Bottom of the lowest band, from local energies, in a one-dimensional lattice without a centre of inversion

A particle in the infinite continuum has H = −∇² + V, where

V = −0.8 C₁ − 0.5 C₂ − 0.6 C₃ + 0.6 C₄
C₁ = sin x
C₂ = sin 2x
C₃ = cos 3x
C₄ = sin 3x

Here x is the position times the lattice's wave number b, and energies are in units of ħ²b²/2m. Bound the least energy E₀, which is measured from V's mean.

Bounds are rounded outwards (lower ones down, upper ones up). Percentages come from the printed numbers.

Term by term V ≥ −(0.8×1 + 0.5×1 + 0.6×1 + 0.6×1) = −2.5, and subdividing the cell proves V ≥ v = −1.45. To improve on E₀ ≥ −1.45, write H = (∇ + ∇S)†·(∇ + ∇S) + ε, with S real and periodic. Here ε = V + ∇²S − |∇S|² is the local energy of exp(−S). The first term is nonnegative and annihilates exp(−S), so min ε ≤ E₀ ≤ max ε (Barta).

Build S from C₁, C₂, C₃ and C₄. Each symmetrized wave C below has −∇²C = tC, so its coefficient in ∇Cᵢ·∇Cⱼ is that in CᵢCⱼ times (tᵢ + tⱼ − t)/2.

wave | t | size at most
C₁ | 1 | 1
C₂ | 4 | 1
C₃ | 9 | 1
C₄ | 9 | 1
C₅ = cos x | 1 | 1
C₆ = cos 2x | 4 | 1
C₇ = cos 4x | 16 | 1
C₈ = sin 4x | 16 | 1
C₉ = cos 5x | 25 | 1
C₁₀ = sin 5x | 25 | 1
C₁₁ = cos 6x | 36 | 1
C₁₂ = sin 6x | 36 | 1

C₁² = 1/2 − (1/2) C₆, so |∇C₁|² = 1/2 + (1/2) C₆
C₁C₂ = (1/2) C₅ − (1/2) C₃, so ∇C₁·∇C₂ = C₅ + C₃
C₁C₃ = −(1/2) C₂ + (1/2) C₈, so ∇C₁·∇C₃ = −(3/2) C₂ − (3/2) C₈
C₁C₄ = (1/2) C₆ − (1/2) C₇, so ∇C₁·∇C₄ = (3/2) C₆ + (3/2) C₇
C₂² = 1/2 − (1/2) C₇, so |∇C₂|² = 2 + 2 C₇
C₂C₃ = −(1/2) C₁ + (1/2) C₁₀, so ∇C₂·∇C₃ = −3 C₁ − 3 C₁₀
C₂C₄ = (1/2) C₅ − (1/2) C₉, so ∇C₂·∇C₄ = 3 C₅ + 3 C₉
C₃² = 1/2 + (1/2) C₁₁, so |∇C₃|² = 9/2 − (9/2) C₁₁
C₃C₄ = (1/2) C₁₂, so ∇C₃·∇C₄ = −(9/2) C₁₂
C₄² = 1/2 − (1/2) C₁₁, so |∇C₄|² = 9/2 + (9/2) C₁₁

For S = s₁C₁ + s₂C₂ + s₃C₃ + s₄C₄, ε has mean −0.5 s₁² − 2 s₂² − 4.5 s₃² − 4.5 s₄², and its terms include C₁ times −0.8 − s₁ + 6 s₂s₃, C₂ times −0.5 − 4 s₂ + 3 s₁s₃, C₃ times −0.6 − 9 s₃ − 2 s₁s₂ and C₄ times 0.6 − 9 s₄.

The coefficients −0.8, −0.125, −1/15 and 1/15 would make ∇²S cancel V. Tuned for a term-by-term estimate, S = −0.41 C₁ − 0.1 C₂ − 0.076 C₃ + 0.067 C₄ gives
ε = −0.1502425 − 0.3444 C₁ − 0.00652 C₂ + 0.002 C₃ − 0.003 C₄ − 0.0418 C₅ − 0.00164 C₆ + 0.06241 C₇ + 0.09348 C₈ + 0.0402 C₉ + 0.0456 C₁₀ + 0.0057915 C₁₁ − 0.045828 C₁₂.
The waves add up to at most 0.6927 in size, so E₀ ≥ −0.843.

Tuned for the true minimum, S = −0.55 C₁ − 0.067 C₂ − 0.051 C₃ + 0.055 C₄ gives
ε = −0.185545 − 0.229498 C₁ − 0.14785 C₂ − 0.2147 C₃ + 0.105 C₄ − 0.05159 C₅ − 0.0605 C₆ + 0.081772 C₇ + 0.08415 C₈ + 0.02211 C₉ + 0.020502 C₁₀ − 0.001908 C₁₁ − 0.025245 C₁₂.
At x = 0, ε ≈ −0.410, and subdivision proves −0.416 ≤ ε ≤ 0.54 everywhere.

Since min ε is concave in S, it can be maximized numerically, and then proved by subdivision. The listed waves join S in order of their terms' sizes in the last ε above. The shortfall is measured from the upper end of −0.3160878 ≤ E₀ ≤ −0.3160877, which Ritz's method and a Schur complement give in 53 fully symmetric functions (the ground state is positive, so it has that symmetry).

waves in S | rounded coefficients of C₁, C₂, C₃, C₄ | E₀ ≥ | relative shortfall | time
C₁, C₂, C₃ and C₄ | −0.55, −0.066, −0.051, 0.055 | −0.4155 | 31% | 16 ms
+ C₇, C₈ | −0.57, −0.11, −0.080, 0.067 | −0.3641 | 15% | 17 ms
+ C₅, C₆, C₁₂ | −0.67, −0.062, −0.068, 0.063 | −0.3282 | 3.8% | 17 ms
+ C₉, C₁₀, C₁₁ | −0.69, −0.066, −0.071, 0.066 | −0.3248 | 2.8% | 22 ms
+ 12 more from the previous row's ε | −0.71, −0.067, −0.073, 0.069 | −0.316140 | 0.017% | 61 ms

Add one wave to C₁, C₂, C₃ and C₄ and optimize again, for six of the eight others. C₅ with a rounded coefficient of −0.035 gives E₀ ≥ −0.4101 (removing 5.4% of the shortfall), C₇ with 0.0047 gives −0.4050 (11%), C₈ with 0.0050 gives −0.3952 (20%) and C₉ with −0.00073 gives −0.4123 (3.2%). C₆ and C₁₂ each remove little or nothing.

Second-order perturbation theory gives −0.8²×(1/2)/1 − 0.5²×(1/2)/4 − 0.6²×(1/2)/9 − 0.6²×(1/2)/9 ≈ −0.3913, which is provably too low, by about 24% of |E₀|.